Inner projections for a two-electron quantum dot

Two electrons in ℝ² have H = ½(p₁² + p₂² + r₁² + r₂²) + V in oscillator units, with V = 8/r at distance r. In effective atomic units that is ω = 1/64. E is the lowest level with relative angular momentum 1 (a triplet) and an unexcited centre of mass.

Bounds are rounded outwards (lower ones down, upper ones up). Gaps come from the printed numbers.

Write the state as f(r) times the free r exp(−r²/4). On f, H = 3 + K + V, and means ⟨…⟩ have the weight r³ exp(−r²/2). Here Krᵏ = k rᵏ − k(k + 2) rᵏ⁻², so Kr = −3/r + r and Kr² = −8 + 2r². Its levels are 0, 2, 4, 6, … ⟨Krᵏ⟩ = 0 and ⟨r⟩ = μ = (3/2)√(π/2) ≈ 1.879971 give ⟨r⁻¹⟩ = (1/3)μ, ⟨r²⟩ = 4, ⟨r³⟩ = 5μ, ⟨r⁴⟩ = 24 and ⟨r⁵⟩ = 35μ.

Schwarz's inequality gives V ≥ |g⟩⟨g|/⟨g²/V⟩ for any g. Choosing g = (K − ε)f makes this weaker repulsion solvable: it lifts as many of K's levels above ε as the quadratic form G = ⟨fg⟩ + ⟨g²/V⟩ has negative directions. Try f = 1 + (8/3)r, with Kf = −8/r + (8/3)r and 1/V = r/8:
⟨f²⟩ = ⟨1 + (16/3)r + (64/9)r²⟩ = 1 + (16/3)μ + 256/9 = 265/9 + (16/3)μ
⟨f Kf⟩ = ⟨−8/r − 64/3 + (8/3)r + (64/9)r²⟩ = −(8/3)μ − 64/3 + (8/3)μ + 256/9 = 64/9
⟨rf²⟩ = ⟨r + (16/3)r² + (64/9)r³⟩ = μ + 64/3 + (320/9)μ = 64/3 + (329/9)μ
⟨rf Kf⟩ = ⟨−8 − (64/3)r + (8/3)r² + (64/9)r³⟩ = −8 − (64/3)μ + 32/3 + (320/9)μ = 8/3 + (128/9)μ
⟨r(Kf)²⟩ = ⟨64/r − (128/3)r + (64/9)r³⟩ = (64/3)μ − (128/3)μ + (320/9)μ = (128/9)μ.
So G ≈ 10.453 − 46.822ε + 11.257ε², negative from 0.237 to 3.923. K's next level is 2, so this proves only E − 3 ≥ 2. This f has the exact cusp, so (K + V)f = 64/3 + (8/3)r, with mean 4.09771 and variance 0.879. Temple's bound would need a mean below the free level 2.

At ε = 3.785, two levels must be lifted:
f = 1 + 0.24r − 0.26r²
g = −0.72/r − 1.705 − 0.6684r + 0.4641r²
⟨fg⟩ ≈ −1.230
⟨g²/V⟩ ≈ 0.6380;
f = 1 + 1.4r − 12r²
g = −4.2/r + 92.215 − 3.899r + 21.42r²
⟨fg⟩ ≈ ⟨−4.2/r + 86.335 + 175.602r − 1090.619r² + 76.776r³ − 257.04r⁴⟩ ≈ −9395.92
⟨g²/V⟩ ≈ ⟨2.205/r − 96.82575 + 1067.045r − 112.3776r² + 495.7116r³ − 20.87915r⁴ + 57.35205r⁵⟩ ≈ 9393.28.
G ≈ [[−0.5920, −0.0269], [−0.0269, −2.64]] is negative definite, so E − 3 ≥ 3.785. Bazley's projection on 1, 2, 4, 8 and 16 of K's eigenfunctions gives 2.000, 3.7858, 3.786815, 3.786833 and 3.786864.

Building f from the first n of 1, r, r², …, with Rayleigh–Ritz in the same, encloses E − 3. Gaps are relative to V's shift of this level, about 3.79.
n | lower | upper | gap | time
2 | 3.74 | 3.92 | 4.7% | 9 ms
3 | 3.7858 | 3.7924 | 0.17% | 10 ms
4 | 3.786864 | 3.786920 | 0.0015% | 10 ms
6 | 3.78689169328 | 3.78689169341 | 3.4×10⁻⁹% | 20 ms
So 6.78689169328 ≤ E ≤ 6.78689169341.